⁴²Ca in the s1/2–d3/2–f7/2 shell model with a Gaussian force

⁴²Ca is modelled as six protons and eight neutrons outside an inert ²⁸Si core, in the finite basis of the orbits 1s1/2, 0d3/2 and 0f7/2 at ε = 0, 1.3 and 3.6 MeV. They interact only through the force v exp(−r₁₂²/(0.8 b)²), for oscillator orbitals of length b, with v = −40, −40, 0 and 0 MeV in triplet-even, singlet-even, triplet-odd and singlet-odd states. Bound the ground-state energy E, the lowest of 701,279 levels.

Bounds are rounded outwards (lower ones down, upper ones up). Gaps come from the printed numbers, and each set of other percentages is rounded to sum to 100%, counting any unlisted rest.

Some diagonal elements of the interaction V, in MeV:
d3/2–d3/2, J = 0…3: −1.56, −1.14, −0.41, −1.56
d3/2–f7/2, J = 2…5: −2.15, −1.00, −0.64, −1.48 (T = 0) and −0.02, −0.28, −0.02, −1.22 (T = 1)
f7/2–f7/2, J = 0…7: −1.91, −1.08, −0.66, −0.68, −0.33, −0.67, −0.22, −1.55
Between J = 0 pairs in s1/2, d3/2, f7/2, V ≈ [−2.06, −0.62, −0.80; −0.62, −1.56, −1.52; −0.80, −1.52, −1.91].

Average over all determinants of protons (s1/2)² (d3/2)⁴, neutrons (s1/2)² (d3/2)⁴ (f7/2)². Pair counts times means of the unrounded V, isospin 0 then 1, are 3·(−2.058) + 3·(−2.058) for s1/2–s1/2, 8·(−1.302) + 24·(−0.434) for s1/2–d3/2, 2·(−1.043) + 6·(−0.348) for s1/2–f7/2, 10·(−1.435) + 18·(−0.605) for d3/2–d3/2, 4·(−1.241) + 12·(−0.491) for d3/2–f7/2 and 1·(−0.395) for f7/2–f7/2. With Σε = 17.6, this centroid gives E ≤ −56.24.

H is the sum over 91 pairs of V + (ε₁ + ε₂)/13, whose lowest eigenvalues, with their (J, T), are at least −3.553 (0⁺, 1), −2.696 (1⁺, 0), −1.949 (1⁺, 0), −1.773 (2⁻, 0), −1.459 (3⁺, 0) and −1.410 (4⁻, 0). So E ≥ 91·(−3.553) ≥ −323.33. By Yang's bound one pair state holds at most 14·16/(2·28) = 4 pairs, so filling the multiplets gives E ≥ 12·(−3.553) + 12·(−2.696) + 12·(−1.949) + 20·(−1.773) + 28·(−1.459) + 7·(−1.410) ≥ −184.56.

Minimizing ⟨H⟩ over two-body density matrices that obey necessary conditions gives a lower bound. Coupled to good angular momentum, the matrix has 47 entries, with ⟨T²⟩ ≥ 2. D, Q and G require ⟨O†O⟩ ≥ 0 for O = aa, a†a† and a†a, and T1 and T2 require ⟨O†O + OO†⟩ ≥ 0 for a†a†a† and a†a†a, in blocks labelled by the rank, parity and isospin of O. Where a row's optimum clearly violates a block not yet imposed, one is named. The last row gives up isospin averaging, to fix exactly Z = 6 valence protons.
conditions | blocks, largest size | E ≥ | gap | violated eigenvalue | time
D | 18, 4 | −323.28 | 7176% | G(1⁺, 0): −13 | 20 ms
DQ | 36, 4 | −308.69 | 6779% | G(1⁺, 0): −6.0 | 30 ms
DG | 42, 5 | −64.18 | 116% | Q(0⁺, 1): −0.17 | 40 ms
DQG | 60, 5 | −63.41 | 95% | T2(9/2⁻, 1/2): −0.10 | 70 ms
+T1 | 93, 13 | −62.55 | 72% | T2(7/2⁻, 1/2): −0.053 | 0.2 s
+T2 | 132, 38 | −61.18 | 35% | – | 0.7 s
+sharp Z | 144, 76 | −60.20 | 7.9% | – | 7 s
From above, Hartree–Fock (0.2 s) gives −56.76 and diagonalization in the better parity sector (350,695 states, 39 s) gives −59.91. So −60.20 ≤ E ≤ −59.91 MeV, with the lower bound from the +sharp Z row, whose own certificate isn't printed. Gaps to that upper bound are shares of 3.67 MeV, the trial state's gain below the centroid.

In the trial state, the DQG certificate's squares make up its gap of 3.50 MeV (G 82%, Q 17%, D 1%). Of its 24 G blocks, these matter most. Listed, from unrounded values, are the lowest eigenvalue at the DQ optimum, the MeV lost if the block is dropped, its squares' value in the trial state, and the main transitions in its leading square.
block | eigenvalue | loss | value | transitions
(1⁺, 0) | −6.00 | 3.3 | 0.11 | 51% s1/2→s1/2, 27% f7/2→f7/2, 15% d3/2→s1/2
(1⁺, 1) | −1.67 | 3.0 | 0.82 | 40% f7/2→f7/2, 27% d3/2→d3/2, 18% d3/2→s1/2
(2⁻, 1) | −1.67 | 2.9 | 0.48 | 93% f7/2→d3/2, 7% d3/2→f7/2
(3⁻, 0) | −6.00 | 1.9 | 0.65 | 64% f7/2→s1/2, 19% f7/2→d3/2, 9% d3/2→f7/2
(3⁺, 0) | −6.00 | 1.7 | 0.06 | 97% f7/2→f7/2
(2⁻, 0) | −6.00 | 1.5 | 0.15 | 90% f7/2→d3/2, 10% d3/2→f7/2
(5⁺, 0) | −6.00 | 0.40 | 0.04 | 100% f7/2→f7/2
(5⁻, 0) | −6.00 | 0.35 | 0.16 | 86% f7/2→d3/2, 14% d3/2→f7/2

The orbits' occupations (uncertified), and the number of pairs in the fullest J = 0 isotriplet, with I the total spin:
optimum | s1/2 | d3/2 | f7/2 | pairs | ⟨I²⟩
DQ | 2.00 | 4.00 | 8.00 | 91.00 | −1710.0
DQG | 3.68 | 6.93 | 3.39 | 3.60 | 3.0
+T1 | 3.80 | 6.88 | 3.32 | 3.64 | 2.0
+T2 | 3.86 | 7.23 | 2.91 | 3.25 | 2.4
Hartree–Fock | 4.00 | 8.00 | 2.00 | 3.00 | 7.0
diagonalization | 3.93 | 7.53 | 2.54 | 3.17 | 0

With ⟨H⟩ ≤ −59.91 added, the last rung proves that the lowest state has, on average, 3.73 to 4.00 nucleons in s1/2, 6.88 to 7.76 in d3/2 and 2.30 to 3.24 in f7/2. So d3/2 holds at least 0.24 fewer than the 8 of simple filling.